Moments of a positive wave function for a sextic potential in three dimensions

(a) A particle in three dimensions has H = −∇² + V with V = r⁶/4 + 2r⁴ + 4r² (ħ²/2m = 1). E₀ is its lowest energy. Enclose E₀ by the method of Handy and Bessis, with no trial state.
(b) E₀ is its lowest energy with angular momentum ℓ = 1. The rest is as in (a).
(c) E₀ is its lowest energy with angular momentum ℓ = 2. The rest is as in (a).

Bounds are rounded outwards (lower ones down, upper ones up). Gaps and percentages come from the rounded numbers as printed.

(a) The ground state has no node, so work among radial states. Here ∇²ψ = ψ″ + 2ψ′/r, with weight r².

The lowest eigenfunction ψ is positive, so μₙ = (r²ⁿ e^(−r⁴/8 − r²), ψ) are moments of a positive measure; set μ₀ = 1. Moving H onto the test function gives Eμₙ = (H(r²ⁿ e^(−r⁴/8 − r²)), ψ), which fixes each next moment.

Eμ₀ = 6μ₀ + 5μ₁/2 gives μ₁ = (2E − 12)/5. Now μ₁ ≥ 0, that is E ≥ 6.

Eμ₁ = −6μ₀ + 14μ₁ + 9μ₂/2 gives μ₂ = (4E² − 80E + 396)/45. By Cauchy–Schwarz, μ₀μ₂ − μ₁² ≥ 0, that is −4E² + 8E + 171 ≥ 0. Its real zeros are near −5.61 and 7.6144. It is negative for E ≥ 7.62, so E₀ < 7.62.

Eμ₂ = −20μ₁ + 22μ₂ + 13μ₃/2 gives μ₃ = (8E³ − 336E² + 5032E − 21744)/585. By Cauchy–Schwarz, μ₁μ₃ − μ₂² ≥ 0, that is −4E⁴ + 88E³ + 155E² − 6948E + 19359 ≥ 0. Its real zeros are near −9.17, 3.53, 7.37066 and 20.3. It is negative on [6, 7.37], so E₀ > 7.37.

So 7.370 ≤ E₀ ≤ 7.620, a gap of 3.4% of the zero-point energy. Numerically (uncertified) E₀ ≈ 7.4135. On the same scale the lower bounds 6.000 and 7.370 miss it by 19% and 0.59%, and the upper by 2.8%.

(b) Writing ψ = rYf(r), with Y a spherical harmonic, makes f a radial function in 5 dimensions, with ∇²f = f″ + 4f′/r and weight r⁴.

The lowest eigenfunction f is positive, so μₙ = (r²ⁿ e^(−r⁴/8 − r²), f) are moments of a positive measure; set μ₀ = 1. Moving H onto the test function gives Eμₙ = (H(r²ⁿ e^(−r⁴/8 − r²)), f), which fixes each next moment.

Eμ₀ = 10μ₀ + 7μ₁/2 gives μ₁ = (2E − 20)/7. Now μ₁ ≥ 0, that is E ≥ 10.

Eμ₁ = −10μ₀ + 18μ₁ + 11μ₂/2 gives μ₂ = (4E² − 112E + 860)/77. By Cauchy–Schwarz, μ₀μ₂ − μ₁² ≥ 0, that is −4E² + 24E + 405 ≥ 0. Its real zeros are near −7.50 and 13.5000. It is negative for E ≥ 13.51, so E₀ < 13.51.

Eμ₂ = −28μ₁ + 26μ₂ + 15μ₃/2 gives μ₃ = (8E³ − 432E² + 8776E − 57040)/1155. By Cauchy–Schwarz, μ₁μ₃ − μ₂² ≥ 0, that is −4E⁴ + 136E³ − 203E² − 18500E + 90925 ≥ 0. Its real zeros are near −11.5, 5.69, 12.9331 and 26.9. It is negative on [10, 12.93], so E₀ > 12.93.

So 12.93 ≤ E₀ ≤ 13.51, a gap of 4.4% of the height above the bottom of the well. Numerically (uncertified) E₀ ≈ 13.072. On the same scale the lower bounds 10.00 and 12.93 miss it by 24% and 1.1%, and the upper by 3.4%.

(c) Writing ψ = r²Yf(r), with Y a spherical harmonic, makes f a radial function in 7 dimensions, with ∇²f = f″ + 6f′/r and weight r⁶.

Eμ₀ = 14μ₀ + 9μ₁/2 gives μ₁ = (2E − 28)/9. Now μ₁ ≥ 0, that is E ≥ 14.

Eμ₁ = −14μ₀ + 22μ₁ + 13μ₂/2 gives μ₂ = (4E² − 144E + 1484)/117. By Cauchy–Schwarz, μ₀μ₂ − μ₁² ≥ 0, that is −4E² + 40E + 791 ≥ 0. Its real zeros are near −9.92 and 19.9248. It is negative for E ≥ 19.93, so E₀ < 19.93.

Eμ₂ = −36μ₁ + 30μ₂ + 17μ₃/2 gives μ₃ = (8E³ − 528E² + 13480E − 115248)/1989. By Cauchy–Schwarz, μ₁μ₃ − μ₂² ≥ 0, that is −4E⁴ + 184E³ − 729E² − 39844E + 281995 ≥ 0. Its real zeros are near −14.3, 7.78, 18.8828 and 33.6. It is negative on [14, 18.88], so E₀ > 18.88.

So 18.88 ≤ E₀ ≤ 19.93, a gap of 5.5% of the height above the bottom of the well. Numerically (uncertified) E₀ ≈ 19.208. On the same scale the lower bounds 14.00 and 18.88 miss it by 27% and 1.7%, and the upper by 3.8%.